Two-sided Dirac bounds for a quark with scalar confinement

In the continuum in three dimensions (ħ = c = 1, unit mass), the radial Dirac equations are G′ + κG/r = (1 + S + E − V)F and F′ − κF/r = (1 + S − E + V)G, with V = −0.3/r and S = 0.4√r. The less singular solution is taken at r = 0. Bound the lowest level above −1 for κ = −1, κ = −2 and κ = 1. Errors are relative to E.

Bounds are rounded outwards (lower ones down, upper ones up). Errors come from the printed numbers.

Eliminating F shows that Q = ∫[(G′ + κG/r)²/(1 + S + E − V) + (1 + S − E + V)G²] dr vanishes on an eigenfunction. Its denominator is positive for E > −1, as V ≤ S. Completing the square with any guess y(r) for −F/G gives Q ≥ ∫(1 + y²)(L − E)G² dr, where L = V + ((1 + S)(1 − y²) + y′ − 2κy/r)/(1 + y²). So E ≥ inf L. Since Q falls as E rises, any G with Q < 0 at a trial energy puts a level below it (Talman's minimax). Averages are taken in G². From a simple start, and with coefficients from convex optimization, each step adds the term that does best and can be rounded and proved in interval arithmetic, with near ties going to the shorter formula. A few of the others, picked by rank, are compared with it, using unrounded and uncertified optima. The tables give L at a few radii, the lower bound's error, and the time to round and prove it. Errors are measured from the middle of a validated node count's interval.

Take κ = −1.
1. With y = 0.28, L = V + (0.9216(1 + S) + 0.56/r)/1.0784 ≥ 1.411, tightest at r ≈ 1.2.
2. Adding e^(−0.5r) removes 96% of the error. That gain would be 99% as large with r e^(−0.2r) and 47% with 1/(0.5 + r). With y = 0.383 − 0.2188e^(−0.5r), y′ + 2y/r = 0.766/r + 0.1094(r − 4)e^(−0.5r)/r and L ≥ 1.467, tightest at r ≈ 0.50 and 1.8.
3. Adding r/√(4 + r²) removes 41% of the error. That gain would be 71% as large with r e^(−2r) and 6.2% with r/(25 + r²). With y = 0.5 − 0.337e^(−0.5r) − 0.1002r/√(4 + r²), y′ + 2y/r = 1/r + 0.1685(r − 4)e^(−0.5r)/r − 0.2004(6 + r²)/(4 + r²)^(3/2) and L ≥ 1.468, tightest at r ≈ 0.69 and 2.5.
4. Adding r/(25 + r²) removes 72% of the error. That gain would be 94% as large with r e^(−0.2r) and 65% with r e^(−2r). With y = 0.62 − 0.4634e^(−0.5r) − 0.148r/√(4 + r²) − 0.5805r/(25 + r²), y′ + 2y/r = 1.24/r + 0.2317(r − 4)e^(−0.5r)/r − 0.296(6 + r²)/(4 + r²)^(3/2) − 0.5805(75 + r²)/(25 + r²)² and L ≥ 1.46905, tightest at r ≈ 1.1 and 2.4.
A node count gives 1.469465 < E < 1.469466.
step | L(0.3) | L(0.78) | L(1.5) | L(2.4) | L(4) | error | time
1 | 1.773 | 1.438 | 1.419 | 1.476 | 1.593 | 4.0% | 20 ms
2 | 1.4712 | 1.4681 | 1.4675 | 1.4688 | 1.4956 | 0.17% | 0.1 s
3 | 1.4756 | 1.4682 | 1.4692 | 1.4681 | 1.4794 | 0.10% | 0.2 s
4 | 1.46933 | 1.46933 | 1.46918 | 1.46906 | 1.47625 | 0.028% | 0.4 s
G = r e^(−0.92r) has ⟨V + S⟩ ≈ 0.214001 and ⟨0.92²/(2.4758 + S − V)⟩ ≈ 0.261697, whose sum is below 0.4758, so E ≤ 1.4758 (0.43%). G = r e^(−1.07√(r² + 0.64)) has ⟨V + S⟩ ≈ 0.219502 and ⟨(1.07r/√(0.64 + r²))²/(2.4718 + S − V)⟩ ≈ 0.252271, whose sum is below 0.4718, so E ≤ 1.4718 (0.16%). The Schrödinger equation gives about 1.586, rest mass included, which these bounds exclude even without the node count.

Take κ = −2.
1. With y = 0.25, L = V + (0.9375(1 + S) + 1/r)/1.0625 ≥ 1.696, tightest at r ≈ 2.4.
2. Adding r/(5 + r) removes 99% of the error. That gain would be 98% as large with r e^(−0.1r). With y = 0.092 + 0.4531r/(5 + r), y′ + 4y/r = 0.368/r + 0.4531(25 + 4r)/(5 + r)² and L ≥ 1.73533, tightest at r ≈ 1.4 and 3.4.
3. Adding r e^(−r) removes 79% of the error. That gain would be 50% as large with r/(1 + r²). With y = 0.08 + 0.478r/(5 + r) + 0.0172r e^(−r), y′ + 4y/r = 0.32/r + 0.478(25 + 4r)/(5 + r)² + 0.0172(5 − r)e^(−r) and L ≥ 1.735668, tightest at r ≈ 0.82 and 2.9.
A node count gives 1.7357602 < E < 1.7357603.
step | L(0.8) | L(1.7) | L(2.6) | L(3.8) | L(5) | error | time
1 | 2.000 | 1.720 | 1.698 | 1.739 | 1.800 | 2.3% | 20 ms
2 | 1.73971 | 1.73544 | 1.73554 | 1.73545 | 1.73731 | 0.025% | 0.1 s
3 | 1.735677 | 1.735686 | 1.735669 | 1.735734 | 1.736563 | 0.0053% | 0.2 s
G = r² e^(−0.89r) has ⟨V + S⟩ ≈ 0.520376 and ⟨0.89²/(2.7448 + S − V)⟩ ≈ 0.224399, whose sum is below 0.7448, so E ≤ 1.7448 (0.52%). G = r² e^(−1.35√(r² + 9)) has ⟨V + S⟩ ≈ 0.5169692 and ⟨(1.35r/√(9 + r²))²/(2.73632 + S − V)⟩ ≈ 0.2193499, whose sum is below 0.73632, so E ≤ 1.73632 (0.032%).

Take κ = 1.
1. With y = −0.3, L = V + (0.91(1 + S) + 0.6/r)/1.09 ≥ 1.4, tightest at r ≈ 1.3.
2. Adding 1/(0.2 + r) removes 96% of the error. That gain would be 95% as large with r/(1 + r). With y = 0.35 − 1.22/(0.2 + r), y′ − 2y/r = −0.7/r + 6.1(2 + 15r)/(r(1 + 5r)²) and L ≥ 1.725, tightest at r ≈ 2.4.
3. Adding r/√(100 + r²) removes 95% of the error. That gain would be 99% as large with e^(−0.1r). With y = 0.276 − 1.157/(0.2 + r) + 0.2357r/√(100 + r²), y′ − 2y/r = −0.552/r + 5.785(2 + 15r)/(r(1 + 5r)²) − 0.4714(50 + r²)/(100 + r²)^(3/2) and L ≥ 1.73723, tightest at r ≈ 2.6 and 5.4.
A node count gives 1.737886 < E < 1.737887.
step | L(0.6) | L(1.5) | L(2.5) | L(3.7) | L(5) | error | time
1 | 1.51 | 1.41 | 1.46 | 1.54 | 1.63 | 19% | 10 ms
2 | 1.737 | 1.739 | 1.725 | 1.743 | 1.784 | 0.74% | 0.2 s
3 | 1.74428 | 1.73760 | 1.73724 | 1.73740 | 1.73729 | 0.038% | 0.3 s
G = r² e^(−0.91r) has ⟨V + S⟩ ≈ 0.510151 and ⟨(3/r − 0.91)²/(2.7443 + S − V)⟩ ≈ 0.234104, whose sum is below 0.7443, so E ≤ 1.7443 (0.37%). G = r² e^(−1.16√(r² + 4)) has ⟨V + S⟩ ≈ 0.509661 and ⟨(3/r − 1.16r/√(4 + r²))²/(2.7394 + S − V)⟩ ≈ 0.229665, whose sum is below 0.7394, so E ≤ 1.7394 (0.087%).

Without the node counts, the best bounds above put E(−2) − E(−1) between 0.2638 and 0.2673, and E(1) − E(−2) between 0.0009 and 0.0038, which fixes the sign of this spin–orbit splitting.